Local energies for atoms coupled to cavities on a star with four arms

The bonds ⟨ij⟩ are 1–2, 1–3, 1–4, 1–5. N bosonic excitations hop by −Σ t(bᵢ†bⱼ + bⱼ†bᵢ). On sites 2, 3, 4 and 5 a two-level atom holds at most one, at energy δ, and elsewhere a cavity holds any number, at energy 0. Enclose the lowest eigenvalue E₀ for
  (a) N = 4; t = 1; δ = 4
  (b) N = 4; t = 1; δ = −4
  (c) N = 4; t = 2; δ = −3

Bounds are rounded outwards (lower ones down, upper ones up). Percentages come from the rounded numbers as printed.

(a) Use the symmetric wavefunction ψ of the N positions, labelled by the sites' occupations. A hop from a site with n bosons then carries a factor n. No off-diagonal element is positive, so by Perron–Frobenius some ground state is nonnegative and has every symmetry. Up to the site permutations (2 3 4 5) and (2 3), the amplitudes (with their weights) are ψ₁ on 40000 (1), ψ₂ on 31000 (16), ψ₃ on 21100 (72), ψ₄ on 11110 (96), ψ₅ on 01111 (24). The weight w counts the configurations that share an amplitude, times N!/Π nᵢ!. H is symmetric for the squared norm Σ wψ², and ⟨H⟩ = Σ wψ(Hψ)/Σ wψ². On the amplitudes, H acts as
  (Hψ)₁ = −16ψ₂
  (Hψ)₂ = −ψ₁ + 4ψ₂ − 9ψ₃
  (Hψ)₃ = −2ψ₂ + 8ψ₃ − 4ψ₄
  (Hψ)₄ = −3ψ₃ + 12ψ₄ − ψ₅
  (Hψ)₅ = −4ψ₄ + 16ψ₅
The row sums are −16, −6, 2, 8, 12, so E₀ ≥ −16 (Gershgorin).

For any positive ψ, the lowest level is a weighted average of the entry-by-entry ratios Hψ/ψ, as the overlap of ψ with that nonnegative ground state shows. So the least ratio is a lower bound (Barta), while ⟨H⟩ is an upper bound. ψ = (6, 2, 1, 1, 1) gives Hψ = (−32, −7, 0, 8, 12), with ratios of about −5.33, −3.5, 0, 8, 12. The least gives E₀ ≥ −16/3 ≥ −5.3334, and ⟨H⟩ = (−192 − 224 + 768 + 288)/(36 + 64 + 72 + 96 + 24) = 160/73 ≤ 2.1918.

ψ = (14, 3, 1, 1, 1) gives Hψ = (−48, −11, −2, 8, 12), with ratios of about −3.43, −3.67, −2, 8, 12. The least gives E₀ ≥ −11/3 ≥ −3.6667, and ⟨H⟩ = (−672 − 528 − 144 + 768 + 288)/(196 + 144 + 72 + 96 + 24) = −72/133 ≤ −0.5413.

ψ = (72, 14, 3, 1, 1) gives Hψ = (−224, −43, −8, 2, 12), with ratios of about −3.11, −3.07, −2.67, 2, 12. The least gives E₀ ≥ −28/9 ≥ −3.1112, and ⟨H⟩ = (−16128 − 9632 − 1728 + 192 + 288)/(5184 + 3136 + 648 + 96 + 24) = −211/71 ≤ −2.9718.

Hence −3.1112 ≤ E₀ ≤ −2.9718, a gap of 4.7% of the trial energy's depth below the best unsymmetrized configuration (at 0). Numerically (uncertified) E₀ ≈ −3.0340, so the lower bound has 55% of the slack.

(b) Now
  (Hψ)₁ = −16ψ₂
  (Hψ)₂ = −ψ₁ − 4ψ₂ − 9ψ₃
  (Hψ)₃ = −2ψ₂ − 8ψ₃ − 4ψ₄
  (Hψ)₄ = −3ψ₃ − 12ψ₄ − ψ₅
  (Hψ)₅ = −4ψ₄ − 16ψ₅
The row sums are −16, −14, −14, −16, −20, so E₀ ≥ −20.

ψ = (2, 2, 2, 2, 5) gives Hψ = (−32, −28, −28, −35, −88), with ratios −16, −14, −14, −17.5, −17.6. The least gives E₀ ≥ −88/5 = −17.6, and ⟨H⟩ = (−64 − 896 − 4032 − 6720 − 10560)/(4 + 64 + 288 + 384 + 600) = −5568/335 ≤ −16.6208.

ψ = (3, 3, 3, 5, 17) gives Hψ = (−48, −42, −50, −86, −292), with ratios of about −16, −14, −16.67, −17.2, −17.18. The least gives E₀ ≥ −86/5 = −17.2, and ⟨H⟩ = (−144 − 2016 − 10800 − 41280 − 119136)/(9 + 144 + 648 + 2400 + 6936) ≤ −17.1032.

ψ = (6, 6, 8, 15, 53) gives Hψ = (−96, −102, −136, −257, −908), with ratios of about −16, −17, −17, −17.13, −17.13. The least gives E₀ ≥ −257/15 ≥ −17.1334, and ⟨H⟩ = (−576 − 9792 − 78336 − 370080 − 1154976)/(36 + 576 + 4608 + 21600 + 67416) ≤ −17.1246.

Hence −17.1334 ≤ E₀ ≤ −17.1246, a gap of 0.78% of the trial energy's depth below the best unsymmetrized configuration (at −16). Numerically E₀ ≈ −17.12489, so the lower bound has 97% of the slack.

(c) Now
  (Hψ)₁ = −32ψ₂
  (Hψ)₂ = −2ψ₁ − 3ψ₂ − 18ψ₃
  (Hψ)₃ = −4ψ₂ − 6ψ₃ − 8ψ₄
  (Hψ)₄ = −6ψ₃ − 9ψ₄ − 2ψ₅
  (Hψ)₅ = −8ψ₄ − 12ψ₅
The row sums are −32, −23, −18, −17, −20, so E₀ ≥ −32.

ψ = (5, 3, 2, 2, 2) gives Hψ = (−96, −55, −40, −34, −40), with ratios of about −19.2, −18.33, −20, −17, −20. The least gives E₀ ≥ −20, and ⟨H⟩ = (−480 − 2640 − 5760 − 6528 − 1920)/(25 + 144 + 288 + 384 + 96) ≤ −18.4930.

ψ = (16, 9, 6, 5, 6) gives Hψ = (−288, −167, −112, −93, −112), with ratios of about −18, −18.56, −18.67, −18.6, −18.67. The least gives E₀ ≥ −56/3 ≥ −18.6667, and ⟨H⟩ = (−4608 − 24048 − 48384 − 44640 − 16128)/(256 + 1296 + 2592 + 2400 + 864) = −8613/463 ≤ −18.6025.

Hence −18.6667 ≤ E₀ ≤ −18.6025, a gap of 0.97% of the trial energy's depth below the best unsymmetrized configuration (at −12). Numerically E₀ ≈ −18.6037, so the lower bound has 98% of the slack.